Ground-state phase diagram of the Ising model on the honeycomb lattice

The infinite honeycomb lattice consists of the integer points (x, y) with x − y not divisible by 3, with metric R² = x² + xy + y². Each site has a spin σ = ±1, and H = Σ J σᵢσⱼ + Σ Y σᵢσⱼσₖσₗ, counting each pair once, with couplings labelled by symmetry class. Y acts on every image of the 4-site cluster (1,0), (2,0), (0,1), (0,2) (3 per site).

class | R² | example | pairs per site
1 | 1 | (1,0) to (0,1) | 3/2
3 | 4 | (−1,0) to (1,0) | 3/2

Bound the ground-state energy per site, E₀, for all real J₁, J₃ and Y.

With spatial averages C = ⟨σᵢσⱼ⟩ and U = ⟨σᵢσⱼσₖσₗ⟩, the energy per site is E = (3/2)J₁C₁ + (3/2)J₃C₃ + 3YU. An inequality that holds in every state of a small cluster can be averaged over all the cluster's symmetry images. That makes it a linear constraint on these moments in any configuration, periodic or not. Below, a, b, c, … are the values on a cluster's sites, in order, and brackets give the classes of their pairs.

On the 4-site cluster a (1,0), b (2,0), c (0,1), d (0,2), add these lines, whose means follow the arrows:
  −(ab + cd) → −2C₁
  abcd → U
Over 2⁴ states the least sum is −1, so L₁ = 1 − 2C₁ + U ≥ 0.
On the sites of L₁, add:
  −ac → −C₁
  −bd → −C₃
  abcd → U
Over 2⁴ states the least sum is −1, so L₂ = 1 − C₁ − C₃ + U ≥ 0.
On the sites of L₁, add:
  −ac → −C₁
  bd → C₃
  −abcd → −U
Over 2⁴ states the least sum is −1, so L₃ = 1 − C₁ + C₃ − U ≥ 0.
On the sites of L₁, add:
  ac → C₁
  −bd → −C₃
  −abcd → −U
Over 2⁴ states the least sum is −1, so L₄ = 1 + C₁ − C₃ − U ≥ 0.
On the sites of L₁, add:
  ac → C₁
  bd → C₃
  abcd → U
Over 2⁴ states the least sum is −1, so L₅ = 1 + C₁ + C₃ + U ≥ 0.
On the sites of L₁, add:
  ab + cd → 2C₁
  abcd → U
Over 2⁴ states the least sum is −1, so L₆ = 1 + 2C₁ + U ≥ 0.
On the regular hexagon a (1,0), b (2,0), c (0,1), d (2,1), e (0,2), f (1,2), add:
  abcd + abce + abdf + acef + bdef + cdef → 6U
Over 2⁶ states the least sum is −2, so L₇ = 1 + 3U ≥ 0.

These enclose a polytope with 6 vertices. As E is linear, its least value at a vertex bounds E₀ from below.

vertex | k with Lₖ = 0 | C₁ | C₃ | U | E
I | 1, 2, 3, 4 | 1 | 1 | 1 | (3J₁ + 3J₃ + 6Y)/2
II | 3, 4, 5, 6 | −1 | −1 | 1 | (6Y − 3J₁ − 3J₃)/2
III | 1, 3, 5, 7 | 1/3 | −1 | −1/3 | (J₁ − 3J₃ − 2Y)/2
IV | 2, 4, 6, 7 | −1/3 | 1 | −1/3 | (3J₃ − J₁ − 2Y)/2
V | 1, 2, 7 | 1/3 | 1/3 | −1/3 | (J₁ + J₃ − 2Y)/2
VI | 5, 6, 7 | −1/3 | −1/3 | −1/3 | (−J₁ − J₃ − 2Y)/2

Periodic structures realize these:
I: σ = +1 everywhere.
II: σ = −1 only where x − y ≡ 2 mod 3 (2-site cell).
III: σ = −1 only where x − y ≡ 1, 2 mod 6 (4-site cell).
IV: σ = −1 only where x + y ≡ 0 mod 2 (4-site cell).
V: σ = +1 only at (0,1), with periods (3,0), (0,3) (6-site √3×√3 cell).
VI: σ = −1 only where 2x + y ≡ 0, 1 mod 4 (8-site cell).

As all 6 are realized, the bound is always exact. A realized vertex is a ground state wherever no adjacent vertex (in brackets) is lower:
I: J₁ + J₃ ≤ 0 (II), J₁ + 3J₃ + 4Y ≤ 0 (III), J₁ + 2Y ≤ 0 (IV), J₁ + J₃ + 4Y ≤ 0 (V).
II: J₁ + J₃ ≥ 0 (I), J₁ ≥ 2Y (III), J₁ + 3J₃ ≥ 4Y (IV), J₁ + J₃ ≥ 4Y (VI).
III: J₁ + 3J₃ + 4Y ≥ 0 (I), 2Y ≥ J₁ (II), J₃ ≥ 0 (V), J₃ ≥ J₁ (VI).
IV: J₁ + 2Y ≥ 0 (I), 4Y ≥ J₁ + 3J₃ (II), J₁ ≥ J₃ (V), J₃ ≤ 0 (VI).
V: J₁ + J₃ + 4Y ≥ 0 (I), J₃ ≤ 0 (III), J₃ ≥ J₁ (IV).
VI: 4Y ≥ J₁ + J₃ (II), J₁ ≥ J₃ (III), J₃ ≥ 0 (IV).

The last table starts from the box in which each moment has its own range, and admits the Lₖ by cluster size. It counts the region's vertices and those that a structure realizes. The searches whose results were kept took 0.7 s.

inequalities | vertices | realized | relative volume
none | 8 | 2 | 5.06
up to 4 sites | 5 | 4 | 1.13
up to 6 sites | 6 | 6 | 1.00